Sn³⁷⁺ with a weaker or stronger exclusion principle

Sn³⁷⁺ (aluminium-like tin) has 13 electrons and a fixed nucleus, with H = Σᵢ(−½∇ᵢ² − 50/rᵢ) + W (continuum, nonrelativistic, atomic units), where W sums 1/rᵢⱼ over 78 pairs. Suppose that the electrons were fermions with g spin states: g = 2 is the real case, and g = 13 has the same lowest energy as bosons. Bound the lowest energy E(g) for g = 1, 2, 3, 4, 12 and 13.

Bounds on energies and on their ratios are rounded outwards (lower ones down, upper ones up). Gaps and percentages come from the printed numbers.

Without W, shell n holds gn² particles at −1250/n²:

g | shell populations | Σ 1/(2n²) | E(g) ≥
1 | 1, 4, 8 | 13/9 | −3611.2
2 | 2, 8, 3 | 13/6 | −5416.7
3 | 3, 10 | 11/4 | −6875.0
4 | 4, 9 | 25/8 | −7812.5
12 | 12, 1 | 49/8 | −15312.5
13 | 13 | 13/2 | −16250.0

Smearing the 13 electrons to Gaussians of width s lowers their repulsion, and their difference from a screening charge (charges q shaped like exp(−r²/a²)) has a positive Coulomb energy. Dropping that square gives Onsager's inequality W ≥ Σᵢu(rᵢ) − D, with u(r) = maxₛ[Σq erf(r/√(a² + s²))/r − 1/(√(2π)s)] and D = ΣΣqq′/√(π(a² + a′²)). That leaves independent electrons, whose lowest levels we add up. This holds for every g, with g(2l + 1) places in each level of −½∇² − 50/r + u.

For g = 1, (q, a) = (1.3, 0.043), (4, 0.11), (7.7, 0.26) gives D ≤ 380.33 and, per electron, the lower bounds 1s −1166.61, 2s −249.98, 2p³ −245.66, 3s −98.27, 3p³ −96.13, 3d⁴ −92.05, so E(1) ≥ −2908.43 − 380.33 ≥ −3288.8. Hartree–Fock for 1s 2s 2p³ 3s 3p³ 3d⁴ gives E(1) ≤ −3251.9.

For g = 2, (q, a) = (1.9, 0.031), (6.6, 0.093), (4.4, 0.25) gives D ≤ 568.85 (the unrounded sum of self-energies near 46.5, 187, 30.9 and cross terms near 144, 37.4, 123) and, per electron, the lower bounds 1s² −1126.84, 2s² −235.29, 2p⁶ −227.51, 3s² −94.52, 3p −91.68, so E(2) ≥ −4370.04 − 568.85 ≥ −4938.9. Hartree–Fock for [Ne] 3s² 3p gives E(2) ≤ −4860.8.

For g = 3, (q, a) = (2.1, 0.025), (5, 0.074), (5.9, 0.14) gives D ≤ 764.55 and, per electron, the lower bounds 1s³ −1096.47, 2s³ −224.10, 2p⁷ −214.25, so E(3) ≥ −5461.46 − 764.55 ≥ −6226.1. Hartree–Fock for 1s³ 2s³ 2p⁷ gives E(3) ≤ −6111.1.

For g = 4, (q, a) = (2.3, 0.022), (3.4, 0.055), (7.3, 0.13) gives D ≤ 834.38 and, per electron, the lower bounds 1s⁴ −1082.21, 2s⁴ −222.30, 2p⁵ −211.98, so E(4) ≥ −6277.94 − 834.38 ≥ −7112.4. Hartree–Fock for 1s⁴ 2s⁴ 2p⁵ gives E(4) ≤ −6975.7.

For g = 12, (q, a) = (3.5, 0.016), (7.3, 0.033), (2.1, 0.09) gives D ≤ 2026.52 and, per electron, the lower bounds 1s¹² −947.57, 2s −202.79, so E(12) ≥ −11573.63 − 2026.52 ≥ −13600.2. Hartree–Fock for 1s¹² 2s gives E(12) ≤ −13216.6.

For g = 13, (q, a) = (1.7, 0.013), (6.8, 0.025), (4.5, 0.049) gives D ≤ 2252.32 (the unrounded sum of self-energies near 88.7, 738, 165 and cross terms near 463, 170, 628) and, per electron, the lower bounds 1s¹³ −929.65, so E(13) ≥ −12085.45 − 2252.32 ≥ −14337.8. Hartree–Fock for 1s¹³ gives E(13) ≤ −13916.6. By hand, 13 copies of exp(−ζr) with ζ = 50 − 5 × 12/16 = 46.25 give −13ζ²/2 ≤ −13903.9.

Each gap, split by evaluating the steps in the determinant, against its exchange and self-interaction energy X (uncertified):

g | gap | gap/upper bound's size | smearing loss | dropped square | the rest | X | gap/X
1 | 36.9 | 1.1% | 14.3 | 22.3 | 0.3 | 73.1 | 0.50
2 | 78.1 | 1.6% | 36.1 | 41.5 | 0.5 | 89.8 | 0.87
3 | 115.0 | 1.9% | 55.0 | 59.0 | 1.0 | 106 | 1.1
4 | 136.7 | 2.0% | 65.8 | 69.9 | 1.0 | 111 | 1.2
12 | 383.6 | 2.9% | 173.0 | 207.8 | 2.8 | 177 | 2.2
13 | 421.2 | 3.0% | 189.1 | 228.9 | 3.2 | 186 | 2.3

Thomas–Fermi theory would make E proportional to g^(2/3), which ratios of the bounds can test.

g | (g/2)^(2/3) | E(g)/E(2), certified | that scaling is
1 | 0.630 | 0.658 to 0.677 | too small
3 | 1.310 | 1.237 to 1.281 | too large
4 | 1.587 | 1.412 to 1.464 | too large
12 | 3.302 | 2.676 to 2.798 | too large
13 | 3.483 | 2.817 to 2.950 | too large

So the exclusion principle costs Sn³⁷⁺ between 8977.7 and 9477.0 hartree.